Choosing N-representability conditions beyond P, Q and G: 6 electrons in 5 orbitals of the molecule C[SiH]=CN

The molecule C₂H₇NSi (SMILES C[SiH]=CN, with its heavy atoms numbered from the left). Bond lengths in Å: Si–C3 1.76; Si–H8 1.46. We keep 6 electrons in 5 delocalized RHF/6-31G orbitals, named by their main parts, and freeze the other 34. Filled in the mean field: 1 = σ(Si–H8), 2 = sp(N) − π(Si–C3), 3 = sp(N) + π(Si–C3). Empty: 4 = π*(Si–C3), 5 = σ*(Si–H8).

H = Σ h_pq E_pq + ½ Σ (pq|rs)(E_pq E_rs − δ_qr E_ps), where E_pq = a_p†a_q + b_p†b_q, and a and b annihilate up and down electrons. Our bounds are for this finite model, defined by these rounded integrals, with h_pq = h_qp, (pq|rs) = (qp|rs) = (rs|pq) and all others zero. Repulsion integrals under 3 were replaced by their mean field. All energies are in millihartree.
h11 = −1954, h22 = −1946, h33 = −1613, h44 = −1459, h55 = −1291, h12 = −1, h15 = −10, h23 = −48, h24 = 6, h34 = 80, h35 = −5, h45 = 6
(11|11) = 566, (11|22) = 166, (11|33) = 249, (11|44) = 264, (11|55) = 511, (22|22) = 581, (22|33) = 308, (22|44) = 295, (22|55) = 174, (33|33) = 324, (33|44) = 338, (33|55) = 261, (44|44) = 382, (44|55) = 276, (55|55) = 500
(13|13) = 12, (14|14) = 16, (15|15) = 126, (23|23) = 76, (24|24) = 43, (34|34) = 100, (35|35) = 11, (45|45) = 15
(11|12) = 7, (11|15) = −80, (11|23) = −26, (11|24) = −3, (11|34) = 64, (11|35) = 3, (11|45) = −3, (22|12) = −6, (22|15) = 15, (22|23) = 117, (22|24) = −45, (22|34) = −106, (33|15) = 35, (33|23) = −18, (33|24) = 19, (33|34) = −30, (44|15) = 38, (44|23) = −41, (44|24) = 43, (44|34) = −49, (55|12) = 6, (55|15) = −76, (55|23) = −30, (55|34) = 57, (55|45) = −3
(12|34) = 3, (13|14) = 14, (13|35) = 10, (13|45) = 12, (14|35) = 12, (14|45) = 14, (15|23) = −8, (15|34) = 10, (23|24) = −48, (23|34) = −8, (24|34) = −27, (35|45) = 12

How cheaply can we bound the energy E of the lowest singlet to within 0.4? The variational 2-RDM (two-electron reduced density matrix) lower bound, or bootstrap, is a semidefinite program. Its unknowns are the one- and two-body moments (expectation values), and it minimizes ⟨H⟩ under conditions that the true state meets. The moments that it finds, the minimizer, need not be those of any state. They can be taken real, and averaged over spin rotations. We start with the sum rules ⟨N⟩ = 6, ⟨E_pq N⟩ = 6⟨E_pq⟩ and ⟨S²⟩ = 0, and with ⟨O†O⟩ ≥ 0 for every O that removes two electrons (the P condition), adds two (Q) or moves one (G). At each step we try further conditions, going on to larger ones, up to a limit, if none gains much. We shortlist them by their results, and from that list keep the cheapest that meets the target, or else the cheapest that gains at least two thirds as much as the best.

For orbital 1, say, α1 = a1†a1, β1 = b1†b1, α1′ = 1 − α1, n1 = E11, m1 = 2 − n1, S1 is its spin, and z1 and s1 project on zero and single occupation. A configuration lists the number of electrons in each orbital. The upper bound comes from a truncated configuration-interaction (CI) trial state, here CI in the configurations 22200, 22020, 02202, 21120, 12111, 20220, 02022 and 22110, at −6878.292. Its main configurations, with their weights rounded down, are 22200 93.6%, 22020 4.6%, 02202 0.81%, 21120 0.52%, 12111 0.14%, 20220 0.11%. We build several such states with the help of full CI, which is affordable here, and pick one with a small error. Full CI also guides the search, by showing how much is left to gain. Numbers are computed in floating point unless they are called proved. Proved bounds are rounded outwards. Unproved energies and gains can be off by 1 in their last digit, as we round them so that they add up. Working uses the printed numbers, an expectation value given without working uses the unrounded moments, and a 0 may be a small number rounded.

Step 1. P, Q and G give −6879.631, which leaves a gap of 1.339. We show a few of the moments, rounded, in units of 10⁻⁴. We mostly pick ones that differ a lot from the trial state's, or that a test below depends on.
moment | meaning | trial state | minimizer
m1n4 | holes in σ(Si–H8) times electrons in π*(Si–C3) | 31 | 96
m1n5 | holes in σ(Si–H8) times electrons in σ*(Si–H8) | 357 | 396
m3n5 | holes in orbital 3 times electrons in σ*(Si–H8) | 31 | 84
n4n5 | electrons in π*(Si–C3) times electrons in σ*(Si–H8) | 31 | 96
E31² | a pair from σ(Si–H8) to orbital 3 | 0 | 125
E41² | a pair from σ(Si–H8) to π*(Si–C3) | 0 | −477
E51² | a pair from σ(Si–H8) to σ*(Si–H8) | −1836 | −1922
Against the trial state, the minimizer changes the terms of H that move no electrons by +1.65. Among the others, it saves most on moving a pair from σ(Si–H8) to σ*(Si–H8) (−1.09), then a pair from σ(Si–H8) to π*(Si–C3) (−0.76).

To find the numbered tests, we scan thousands of simple inequalities at the minimizer, and pick a few that it breaks, favouring short ones with a large estimated gain.

Erdahl's T1 condition is ⟨O†O + OO†⟩ ≥ 0 for any sum O of products of three annihilators. The three-body terms cancel.
(1) This tests the amplitude for moving a pair from σ(Si–H8) to orbital 3 with the T1 operators u = a1b1a5 and v = a3b3a5, writing (u,v) for ⟨u†v + vu†⟩.
(u,u) = ⟨α1β1α5 + α1′β1′α5′⟩ = ⟨α5 + α1′β1′ − α1′α5 − β1′α5⟩ = 99 + 99 − 99 − 99 = 0
(v,v) = ⟨α3β3α5 + α3′β3′α5′⟩ = ⟨α5 + α3′β3′ − α3′α5 − β3′α5⟩ = 99 + 483 − 21 − 21 = 540
(u,v) = ⟨a3†b3†b1a1⟩ = 62
For O = 10u − v, (O,O) = 100(0) + 540 − 20(62) = −700, which is impossible. The trial state gives 549.

T2 is like T1, but for products of a creator followed by two annihilators. T2′ extends T2 by letting each of its two squares add its own single annihilators, on any of the same orbitals, to O. Braces limit O to some orbitals. Three sets in braces give the orbitals for each of O's three factors. Doublet or quartet limits O to that spin. We can ask that a few orbitals have a positive reduced density matrix, with only the electron numbers and spins that the other orbitals can complete. Its higher moments are new unknowns, shared with any other condition on those orbitals.
A condition's cost is its number of Lagrange multipliers: one for an equation or inequality, and r(r + 1)/2 for each spin block with r rows, which makes 1000 for P, Q and G. Its least eigenvalue is that of its matrix at the current minimizer, in the moments' units, with a row for each distinct product of operators. Its gain is the rise in the bound when we add it and solve again. A density matrix has a row for each allowed state. Higher moments are chosen to make the least eigenvalue as large as possible, even where kept conditions share them.
To search for good orbitals for a type of condition, we estimate the gains of many choices, solve with up to three of the most promising, and list the best. Other candidates may just take the orbitals of a numbered test. In all we solve with 15 conditions, and list 7.
condition | cost | least eigenvalue | gain
(1) with any coefficients | 3 | −6.4 | 0.179
T1 on {5}{1,3}{1,3} | 11 | −6.4 | 0.192
T1 on {1,3,5} | 37 | −6.4 | 0.287
T2 on {3,4}†{1,5}{1,5} | 39 | −19 | 0.703
T2′ on {1,5} | 81 | −0.48 | 0.008
density matrix of {1,4,5} | 91 | −1.4 | 0.524
doublet T2 on {1,4}†{1,4}{3,5} | 136 | −20 | 0.326
We keep T2 on {3,4}†{1,5}{1,5}, and the gap falls to 0.636.

Step 2. The unit is now 10⁻⁵.
moment | meaning | trial state | minimizer
z1 | σ(Si–H8) empty | 857 | 907
m1n4 | holes in σ(Si–H8) times electrons in π*(Si–C3) | 310 | 734
n4n5 | electrons in π*(Si–C3) times electrons in σ*(Si–H8) | 310 | 681
S1·S5 | spin correlation of σ(Si–H8) and σ*(Si–H8) | 33 | 40
E41² | a pair from σ(Si–H8) to π*(Si–C3) | 0 | −3953

(2) The spin of σ*(Si–H8) can couple to σ(Si–H8) only while that holds one electron, and S1·S5 is −¾ in a singlet and ¼ in a triplet. So S1·S5 ≤ ¼ s1.
⟨¼ s1 − S1·S5⟩ = ¼(100) − 40 = −15, which is impossible. The trial state gives 2.4.

(3) The spin of σ(Si–H8) can't pair fully with orbital 3 and π*(Si–C3) at once. They have spin j ≤ 1, and its product with a spin ½ is at least −(j + 1)/2. So S1·(S3 + S4) ≥ −s1.
⟨s1 + S1·S3 + S1·S4⟩ = 100 + (−76) + (−40) = −16, which is impossible. The trial state gives 2.4.

We solve with 16 conditions, and list 9.
condition | cost | least eigenvalue | gain
(3) alone | 1 | – | 0.013
density matrix of {1,5} | 15 | −7.5 | 0.032
(2) for every choice of orbitals | 20 | – | 0.026
T1 on {1,3,5} | 37 | −34 | 0.079
quartet T2 on {1,3,5} | 45 | −36 | 0.058
T2 on {1,2,5}†{1,5}{1,5} | 84 | −14 | 0.008
density matrix of {1,3,4} | 91 | −4.6 | 0.058
density matrix of {1,4,5} | 91 | −7.2 | 0.165
doublet T2 on {1,3}†{1,5}{3,5} | 105 | −47 | 0.095
We keep the density matrix of {1,4,5}, and the gap falls to 0.471.

Step 3.
moment | meaning | trial state | minimizer
m1n4 | holes in σ(Si–H8) times electrons in π*(Si–C3) | 310 | 511
m1n5 | holes in σ(Si–H8) times electrons in σ*(Si–H8) | 3571 | 3636
m2n5 | holes in orbital 2 times electrons in σ*(Si–H8) | 0 | 83
E41² | a pair from σ(Si–H8) to π*(Si–C3) | 0 | −2573
E51² | a pair from σ(Si–H8) to σ*(Si–H8) | −18361 | −18552

(4) This tests the amplitude for moving two electrons from σ(Si–H8) and π*(Si–C3) to orbital 3 and σ*(Si–H8) with the T1 operators u = a1a3b5, v = a1a4b5, w = a1b1a4 and x = a3a5b5.
(u,u) = ⟨α1α3β5 + α1′α3′β5′⟩ = ⟨β5 + α1′α3′ − α1′β5 − α3′β5⟩ = 10
(v,v) = ⟨α1α4β5 + α1′α4′β5′⟩ = ⟨α1′ − α1′α4 − α1′β5 + α4β5⟩ = 34
(w,w) = ⟨α1β1α4 + α1′β1′α4′⟩ = ⟨α4 + α1′β1′ − α1′α4 − β1′α4⟩ = 6112
(x,x) = ⟨α3α5β5 + α3′α5′β5′⟩ = ⟨α3′ − α3′α5 − α3′β5 + α5β5⟩ = 5748
(u,v) = ⟨−a4†a3α1′ + a4†a3β5⟩ = −9
(u,w) = ⟨−a3†b5†b1a4⟩ = 260
(u,x) = ⟨a5†a1α3′ − a5†a1β5⟩ = 7
(v,w) = ⟨b5†b1α1′ − b5†b1α4⟩ = −54
(v,x) = ⟨a3†a5†a4a1⟩ = −435
(w,x) = 0
For O = 19u + 17v − w + x, (O,O) = 361(10) + 289(34) + 6112 + 5748 + 646(−9) − 38(260) + 38(7) − 34(−54) + 34(−435) − 2(0) = −3086, which is impossible. The trial state gives 3707. Mixing in 3086/6793 ≈ 45% of the trial state would repair it, so alone it can close at most that much of the gap.

We solve with 19 conditions, and list 9.
condition | cost | least eigenvalue | gain
(4) alone | 1 | – | 0.004
T1 on {1,3,5} | 37 | −9.4 | 0.009
quartet T2 on {1,3,5} | 45 | −6.2 | 0.002
T2′ on {1,2} | 81 | 52 | 0.000
density matrix of {1,3,5} | 91 | −1.6 | 0.027
doublet T2 on {1,3}†{1,5}{3,5} | 105 | −4.0 | 0.002
(4) for every choice of orbitals | 120 | – | 0.009
T1 on {1,3,4,5} | 220 | −49 | 0.108
T2′ on {1,5}†{1,5}{3,4} | 336 | −43 | 0.102
The last addition has cut the gain of T1 on {1,3,5} from 0.079 to 0.009. We keep T1 on {1,3,4,5}, and the gap falls to 0.363.

These three additions cost 350, and meet the target. Leaving out each addition in turn would lose 0.000, 0.041 and 0.108. So T2 on {3,4}†{1,5}{1,5}, the costliest that the target can spare, could now be dropped, which would save 39 and leave a gap of 0.363. For comparison, P, Q and G would leave 0.321 with all of T1 at a cost of 875, or 0.293 with all of T2′ at a cost of 10455.

For the conditions that we kept, the Lagrange multipliers write H as a constant plus terms with nonnegative expectation values (a sum-of-squares certificate, too long to print). Rounding them and the trial state, checking in exact arithmetic and rounding the result outwards proves −6878.656 ≤ E ≤ −6878.292.
Evaluating the certificate in the trial state shows where the remaining gap is, rounded so as to add up: 0.035 in P, 0.039 in Q, 0.116 in G, 0.110 in the density matrix of {1,4,5} and 0.063 in T1 on {1,3,4,5}. The other condition has under 0.001. Full CI gives −6878.584, so 0.292 of the gap is the trial state's own error.